Building a superpotential for the exponential-cosine screened Coulomb potential, one function at a time

In the continuum in three dimensions, H = −½∇² + V(r) in atomic units, with V(r) = −e^(−0.005r) cos(0.005r)/r. Bound the lowest level E with ℓ = 0 and with ℓ = 1 by factorizing H. Errors are relative to the binding energy.

Bounds are rounded outwards (lower ones down, upper ones up). Errors come from the printed numbers, unless stated otherwise; those marked "under" are worst cases, rounded up.

For ℓ = 0 and any φ(r), let A = d/dr − 1/r + φ. On reduced radial functions H = ½A†A + L, where L = V + ½(φ′ + 2φ/r − φ²), so E ≥ inf L (Barta), as A†A ≥ 0. If the solution of Au = 0 has a finite norm and energy, it gives the upper bound ⟨L⟩. Maximizing inf L is a convex problem. Of 27 candidate terms, each step adds the one that does best and can be rounded and proved in interval arithmetic, with near ties going to the shorter formula. A few of the others, picked by rank, are compared with it, using unrounded and uncertified optima. The tables give each step's bounds, L at a few radii, and the time to round and prove the lower bound. Errors are measured from the middle of the node count's interval.

1. Alone, a constant leaves an error of 1.0%. Using 1/(5 + r) instead would make it 17 times as large, and using e^(−0.2r) instead would make it 20 times as large. With φ = 1, L = 1/r − 0.5 − cos(0.005r)e^(−0.005r)/r ≥ −0.5, tightest at r = ∞. Here u = r exp(−r).
2. Adding 1/(5 + r) removes 92% of the error. That gain would be 99% as large with e^(−0.2r), 54% with 1/r and under 1% with r e^(−r). With φ = 0.9953 + 0.028/(5 + r), L = 0.9953/r − 0.495311045 − cos(0.005r)e^(−0.005r)/r + 0.028/(r(5 + r)) − 0.0278684/(5 + r) − 0.014392/(5 + r)² ≥ −0.4954, tightest at r ≈ 0.90. Here u = r (5 + r)^(−0.028) exp(−0.9953r).
3. Adding r/(25 + r²) removes 95% of the error. That gain would be 99% as large with r e^(−0.2r), 87% with r/√(4 + r²) and under 1% with 1/r. With φ = 0.995 + 0.0256/(5 + r) + 0.01935r/(25 + r²), L = 0.995/r − 0.4950125 − cos(0.005r)e^(−0.005r)/r + 0.0256/(r(5 + r)) − 0.025472/(5 + r) + 0.029025/(25 + r²) − 0.01925325r/(25 + r²) − 0.01312768/(5 + r)² − 0.00049536r/((5 + r)(25 + r²)) − 0.01953721125r²/(25 + r²)² ≥ −0.49502, tightest at r ≈ 0.68 and 2.4.
4. Adding r e^(−r²) removes 61% of the error. That gain would be 97% as large with r/(1 + r²). With φ = 0.99499 + 0.02514/(5 + r) + 0.02023r/(25 + r²) + 0.000096r e^(−r²), φ′ = −0.02514/(5 + r)² − 0.02023(5 + r)(r − 5)/(25 + r²)² + 0.000096(1 − 2r²)e^(−r²) and L ≥ −0.4950078, tightest at r ≈ 0.31, 0.97 and 2.6.

A validated node count gives −0.495000125 < E < −0.495000124.
step | lower | error | upper | error | L(0.2) | L(0.66) | L(1.3) | L(2.4) | L(5) | time
1 | −0.5 | 1.0% | −0.4950001242 | under 2×10⁻⁷% | −0.4950 | −0.4950 | −0.4950 | −0.4950 | −0.4950 | 5 ms
2 | −0.4954 | 0.081% | −0.49499993 | 0.000039% | −0.49278 | −0.49531 | −0.49529 | −0.49472 | −0.49362 | 40 ms
3 | −0.49502 | 0.0040% | −0.4950001219 | under 7×10⁻⁷% | −0.494778 | −0.495019 | −0.495007 | −0.495019 | −0.494725 | 70 ms
4 | −0.4950078 | 0.0016% | −0.4950001223 | under 6×10⁻⁷% | −0.4950012 | −0.4950056 | −0.4950043 | −0.4950061 | −0.494748 | 0.2 s

Refitting without one term multiplies the final unrounded error by 200 (a constant), 660 (1/(5 + r)), 37 (r/(25 + r²)) and 2.5 (r e^(−r²)).

For ℓ = 1, L = V + ½(φ′ + 4φ/r − φ²).

1. Alone, a constant leaves an error of 4.2%. Using 1/(20 + r) instead would make it 2.1 times as large, and using e^(−0.05r) instead would make it 2.5 times as large. With φ = 0.5, L = 1/r − 0.125 − cos(0.005r)e^(−0.005r)/r ≥ −0.125, tightest at r = ∞. Here u = r² exp(−0.5r).
2. Adding 1/(20 + r) removes 96% of the error. That gain would be 99% as large with e^(−0.05r). With φ = 0.4903 + 0.23/(20 + r), L = 0.9806/r − 0.120197045 − cos(0.005r)e^(−0.005r)/r + 0.46/(r(20 + r)) − 0.112769/(20 + r) − 0.14145/(20 + r)² ≥ −0.12021, tightest at r ≈ 3.7 and ∞. Here u = r² (20 + r)^(−0.23) exp(−0.4903r).
3. Adding r/(400 + r²) removes 97% of the error. That gain would be 99.7% as large with r e^(−0.0025r²). With φ = 0.4899 + 0.206/(20 + r) + 0.1583r/(400 + r²), L = 0.9798/r − 0.120001005 − cos(0.005r)e^(−0.005r)/r + 0.412/(r(20 + r)) − 0.1009194/(20 + r) + 0.39575/(400 + r²) − 0.07755117r/(400 + r²) − 0.124218/(20 + r)² − 0.0326098r/((20 + r)(400 + r²)) − 0.170829445r²/(400 + r²)² ≥ −0.1200075, tightest at r ≈ 2.9 and 8.5.

A validated node count gives −0.120001229 < E < −0.120001228.
step | lower | error | upper | error | L(1) | L(2.8) | L(4.7) | L(7.3) | L(10) | time
1 | −0.125 | 4.2% | −0.1200012282 | under 7×10⁻⁷% | −0.1200 | −0.1200 | −0.1200 | −0.1200 | −0.1200 | 7 ms
2 | −0.12021 | 0.17% | −0.12000082 | 0.00034% | −0.11838 | −0.12014 | −0.12016 | −0.11987 | −0.11952 | 50 ms
3 | −0.1200075 | 0.0052% | −0.1200012276 | under 2×10⁻⁶% | −0.119881 | −0.1200072 | −0.1200021 | −0.1200057 | −0.1200033 | 0.1 s

These factorizations alone put the excitation energy between 0.374992 and 0.375007.